Hydrogen at the focus of a hard spheroid

Let r₁ and r₂ be the distances from z = −1 and z = 1 on the axis. An electron is kept to r₁ + r₂ < 6, with ψ = 0 on the boundary and H = −½∇² − 1/r₂, in atomic units. Enclose E, the lowest level with L_z = 0, in the 3D continuum.

Bounds are rounded outwards (lower ones down, upper ones up), as are the least and greatest ratios before they are added. Gaps come from the printed numbers.

Removing the wall gives E ≥ −1/2. The ball of radius 2 about the nucleus fits inside, so a local-energy bound in it gives E ≤ −0.1249. The ball of radius 4 contains the cavity, so a local-energy bound in it gives E ≥ −0.4833.

With ξ, η = (r₁ ± r₂)/2 and ψ = f(ξ)g(η), 2r₁r₂(H − ε)ψ/ψ = α(ξ) + β(η), where
  αf = (1 − ξ²)f″ − 2ξf′ − (2εξ² + 2ξ)f,
  βg = (η² − 1)g″ + 2ηg′ + (2εη² − 2η)g.
For positive f and g that vanish at the wall, min α + min β ≥ 0 proves E ≥ ε, and max α + max β ≤ 0 proves E ≤ ε, since (H − ε)ψ/ψ then has one sign (Barta). Put ξ = 1 + 2t in f and η = 1 − 2t in g, with derivatives in t from now on. When a quotient's numerator and denominator are expanded in t^j(1 − t)^(n − j), it is a weighted mean of the ratios of their coefficients.

At ε = −0.5:
  αf = −(t + t²)f″ − (1 + 2t)f′ − (1 − 4t²)f, and a finite α needs f″(1) = −(3/2)f′(1),
  f = (1 − t)(11 − 13t + 8t² − 2t³) = 11 − 24t + 21t² − 10t³ + 2t⁴,
  α = (13 + t − 12t² − 10t³ + 32t⁴ − 8t⁵)/(11 − 13t + 8t² − 2t³),
  with ratios 13/11 ≈ 1.182, 66/42 ≈ 1.571, 122/66 ≈ 1.848, 90/54 ≈ 1.667, 45/23 ≈ 1.957, 16/4 ≈ 4.000.
  βg = −(t − t²)g″ − (1 − 2t)g′ − (3 − 8t + 4t²)g,
  g = 7 − 13t + 11t² − 5t³ + t⁴,
  β = (−8 + 25t − 54t² + 79t³ − 67t⁴ + 28t⁵ − 4t⁶)/(7 − 13t + 11t² − 5t³ + t⁴),
  with ratios −8/7 ≈ −1.143, −23/29 ≈ −0.793, −49/51 ≈ −0.961, −47/49 ≈ −0.959, −24/27 ≈ −0.889, −8/8 ≈ −1.000, −1/1 ≈ −1.000.
Since 1.18 − 1.15 > 0, E ≥ −0.5.

At ε = −0.2:
  αf = −(t + t²)f″ − (1 + 2t)f′ − (1.6 + 2.4t − 1.6t²)f,
  f = (1 − t)(18 − 15t + 6t² − t³) = 18 − 33t + 21t² − 7t³ + t⁴,
  α = (4.2 − 4.2t + 7.2t² − 16.8t³ + 12t⁴ − 1.6t⁵)/(18 − 15t + 6t² − t³),
  with ratios 4.2/18 ≈ 0.233, 16.8/75 ≈ 0.224, 32.4/126 ≈ 0.257, 21.6/107 ≈ 0.202, 4.2/46 ≈ 0.091, 0.8/8 ≈ 0.100.
  βg = −(t − t²)g″ − (1 − 2t)g′ − (2.4 − 5.6t + 1.6t²)g,
  g = 6 − 9t + 5t² − t³,
  β = (−5.4 + 17.2t − 33t² + 32.8t³ − 13.6t⁴ + 1.6t⁵)/(6 − 9t + 5t² − t³),
  with ratios −5.4/6 ≈ −0.900, −9.8/21 ≈ −0.467, −18.2/29 ≈ −0.628, −17/20 ≈ −0.850, −5.2/7 ≈ −0.743, −0.4/1 ≈ −0.400.
Since 0.26 − 0.40 < 0, E ≤ −0.2.

Polynomials fitted to flatten α and β do better, and are checked exactly. Numerical solutions guide the fits and each ε. The ranges are taken at ε ≈ E, and gaps are relative to the free level's binding 1/2. Degrees 2 and 3 gave no enclosure.
degree | range of α | range of β | lower | upper | relative gap | seconds
4 | 0.18 | 0.020 | −0.417 | −0.328 | 0.18 | 0.2
6 | 0.0021 | 1.6e-4 | −0.36064 | −0.35987 | 0.0015 | 0.1
8 | 9.3e-6 | 6.8e-7 | −0.3602061 | −0.3602027 | 6.8e-6 | 0.2
11 | 1.1e-9 | 7.2e-11 | −0.36020427619 | −0.36020427580 | 7.8e-10 | 0.2
α and β approach the separation constants 0.8722 and −0.8722 (uncertified).

Varying the wall's ξ:
wall's ξ | lower | upper
2.4 | −0.11537 | −0.11536
3 | −0.36021 | −0.36020
3.8 | −0.46006 | −0.46005
4.6 | −0.48835 | −0.48834